A particle in a polyiamond of nine triangles

·· ·· ▲A ··
▼B ▲C ▼D ▲E
▲F ▼G ▲H ▼I

These equilateral triangles of side 1 are joined along their common edges. Bound the lowest eigenvalue λ₁ of the continuum −∇² with hard walls. How much must be known about the higher levels?

Bounds are rounded outwards (lower ones down, upper ones up), and the tabulated levels μ are rounded down and Ritz values up. Gaps come from the printed bounds.

The area is 9√3/4, so Faber–Krahn gives λ₁ ≥ 4.662. Along the three lattice directions, chord lengths ℓ are at most (3, 2, 2) in C, D and G; (2, 2, 2) in E, H and I; (3, 2, 1) in A and F. Each chord costs at least π²/ℓ², |∇ψ|² is 2/3 of the three squared derivatives' sum, and no triangle, listed or not, has a smaller Σ1/ℓ² than the first, so λ₁ ≥ (2π²/3)(1/9 + 1/4 + 1/4) ≥ 4.020.

Crouzeix–Raviart functions are linear on each triangle and match only at edge midpoints. Their lowest level μ obeys μu = 16u − 4s, where s sums u over the other edges of an edge's two triangles. By Collatz–Wielandt, the largest s/u for any positive u on the 9 inner edges bounds μ from below:

edge | u | s | s/u ≤
AD | 20 | 35 + 23 = 58 | 2.900
BC | 24 | 35 + 35 = 70 | 2.917
CD | 35 | 20 + 24 + 35 + 23 = 102 | 2.915
CG | 35 | 24 + 35 + 20 + 23 = 102 | 2.915
DE | 23 | 20 + 35 + 12 = 67 | 2.914
EI | 12 | 23 + 12 = 35 | 2.917
FG | 20 | 35 + 23 = 58 | 2.900
GH | 23 | 35 + 20 + 12 = 67 | 2.914
HI | 12 | 12 + 23 = 35 | 2.917

So μ ≥ 16 − 4×35/12 = 13/3, from BC, EI and HI. Liu's bound 1/λ₁ ≤ 1/μ + (0.1893h)² allows for what such functions miss on triangles of side h. With h = 1 it gives λ₁ ≥ 3.750. From above, take a continuous piecewise linear ψ with these values on the lattice with h = 1/2, where dots lie on the wall:

             ·
           ·   ·
 ·   ·   ·   7   ·
   ·   8  16  13   ·
     ·  16  20  11   ·
   ·   7  13  11   ·
 ·   ·   ·   ·   ·

With Σψ² = 1654 and Σψψ′ = 3341 over neighbouring pairs, λ₁ ≤ 32(4962 − 3341)/(4962 + 3341) ≤ 6.248. On finer meshes, the same two methods give:

h | edges | μ | lower | upper | gap/upper | time
1/2 | 45 | 5.193 | 4.962 | 6.244 | 21% | 5 ms
1/4 | 198 | 5.433 | 5.367 | 5.734 | 6.4% | 10 ms
1/8 | 828 | 5.507 | 5.490 | 5.598 | 1.9% | 20 ms
1/16 | 3384 | 5.5309 | 5.526 | 5.559 | 0.59% | 0.1 s (also bounding λ₂ to λ₅)

The finest mesh also proves λ₂ ≥ ρ = 13.3. For a normalized trial state u of energy Λ < ρ and a field σ with div σ = −Λu, let η² = ∫|σ − ∇u|². Lehmann–Goerisch gives 1/λ₁ ≤ 1/Λ + ρη²/(Λ²(ρ − Λ)).

degree | triangles | η² | lower | upper Λ | gap/upper | time
2 | 36 | 0.044 | 5.502 | 5.5773 | 1.4% | 6 ms
4 | 36 | 0.0066 | 5.535 | 5.547 | 0.22% | 10 ms
2 | 76, graded | 0.0134 | 5.532 | 5.5554 | 0.42% | 9 ms
4 | 116, graded | 3.76×10⁻⁵ | 5.542258 | 5.542323 | 0.0012% | 20 ms

Keep degree 4 without grading, whose lowest Ritz values are 5.5466, 13.42, 14.05 and 21.89. With n states, ρ must bound level n + 1 and exceed the n-th of these.

n | source of ρ | ρ | λ₁ ≥ | gap/5.5466
1 | two equal discs (Krahn–Szegő) | 9.32 | 5.530 | 0.30%
1 | h = 1/2 | 10.9 | 5.533 | 0.25%
1 | h = 1/4 | 12.7 | 5.534 | 0.23%
1 | h = 1/16 | 13.3 | 5.535 | 0.21%
2 | h = 1/16 | 13.9 | 5.535 | 0.21%
4 | h = 1/16 | 25.1 | 5.5380 | 0.16%